Quantum free energy of a fourfold warped Mexican hat at T = 1

With ħ and Boltzmann's constant 1, H = (p_x² + p_y²)/2 + V on the whole plane, and V = −2x² − 2y² + (1/4)(x² + y²)² + x²y². Bound F = −T ln Z, where Z = tr e^(−H/T).

Bounds are rounded outwards (lower ones down, upper ones up), and the gaps between them come from the printed numbers, unless stated otherwise.

Expanded, V = (1/4)x⁴ + (3/2)x²y² + (1/4)y⁴ − 2x² − 2y².

Take a Gaussian state centred at 0 with covariances [6/7, 0; 0, 6/7] in position and [6/5, 0; 0, 6/5] in momentum. By Wick, ⟨x⁴⟩ = 108/49, ⟨x²y²⟩ = 36/49, ⟨y⁴⟩ = 108/49, ⟨x²⟩ = 6/7 and ⟨y²⟩ = 6/7, so ⟨H⟩ = 6/5 + 27/49 + 54/49 + 27/49 − 12/7 − 12/7 = −6/245. The covariances' product has eigenvalues (n + ½)² = 36/35, 36/35, and those Bose occupations give the entropy S = Σ[(n + 1)ln(n + 1) − n ln n] ≈ 1.94045. Any state has ⟨H⟩ − TS ≥ F (Gibbs–Bogoliubov), so F ≤ −1.9649.

Oscillator states |n,m⟩ of frequencies 8/7 and 8/7 have ⟨H⟩ ≈ 0.28711n² + 1.1484nm + 0.28711m² − 0.31724n − 0.31724m − 0.60435, whose lowest values are −0.634, −0.634, −0.604, −0.090, −0.090, 0.484. By Peierls's inequality their Boltzmann factors sum to at most Z, so all those with n, m ≤ 17 together give F ≤ −2.2542.

From below, V = (1/4)x² + (1/4)y² − 81/16 + P with P = (1/4)(x² + y² − 9/2)² + (xy)² ≥ 0. Dropping P lowers every level, and leaves a harmonic well with floor −81/16 and ω² = 1/2, 1/2. The floor plus Σ T ln(2 sinh(ω/2T)), about −5.06250 − 0.32583 − 0.32583, gives F ≥ −5.7142.

Golden–Thompson, tr e^(A+B) ≤ tr e^A e^B, puts F above its classical value: Z ≤ (T/2π) ∫e^(−V/T). The first factor is 0.15915, and interval arithmetic puts the integral at most 217.42, so F ≥ −3.5440.

Jensen's inequality for paths about their centroid (Feynman–Hibbs) smears V with variance 1/(12T) = 1/12 into (1/4)x⁴ + (3/2)x²y² + (1/4)y⁴ − (7/4)x² − (7/4)y² − 5/16. The same formula then bounds Z from below, with an integral of at least 134.688, so F ≤ −3.0650.

Another split, picked for its gap in a larger basis, is V = (5/2)x² + (5/2)y² − 81/4 + P with P = (1/4)(x² + y² − 9)² + (xy)². Now keep P, and let Π project on the harmonic well's states of few quanta. The levels of ΠHΠ bound F from above. Replacing P by the smaller PΠ(ΠPΠ)⁻¹ΠP (Bazley–Fox) bounds it from below, and changes only finitely many harmonic levels, so the rest sum exactly. Gaps are relative to the estimated mean energy above V's minimum, Δ ≈ 2.94.
quanta | states | F ≥ | F ≤ | gap/Δ | time
1 | 3 | −14.814 | −0.407 | 490% | <0.01 s
2 | 6 | −12.895 | −1.253 | 396% | <0.01 s
4 | 15 | −8.960 | −2.345 | 225% | <0.01 s
6 | 28 | −5.158 | −2.866 | 78% | <0.01 s
8 | 45 | −3.262 | −3.053 | 7.1% | <0.01 s
12 | 91 | −3.1032 | −3.1005 | 0.092% | 0.03 s
16 | 153 | −3.102155 | −3.102088 | 0.0023% | 0.08 s
22 | 276 | −3.1021338 | −3.1021334 | 1.4×10⁻⁵% | 0.3 s
With 45 states the first levels lie in [−1.73, −1.70], [−1.56, −1.43], [−1.56, −1.43], [−1.28, −1.22], [−0.01, 0.13], [−0.01, 0.18]. With the first split, 45 states would leave an unrounded gap of 23% of Δ. That split's harmonic bound beats the first row's lower bound.

These are the bounds on F over a range of temperatures, with each simple method's parameters chosen anew.
T | harmonic: F ≥ | classical: F ≥ | 276 states | Gaussian: F ≤ | Peierls: F ≤ | Hibbs: F ≤
2 | −8.958 | −5.817 | [−5.581, −5.580] | −4.299 | −4.695 | −5.573
1 | −5.715 | −3.544 | [−3.103, −3.102] | −1.964 | −2.254 | −3.065
1/2 | −4.475 | −3.028 | [−2.216, −2.215] | −1.303 | −1.402 | −2.049
1/4 | −4.038 | −3.148 | [−1.878, −1.877] | −1.199 | −1.393 | −1.366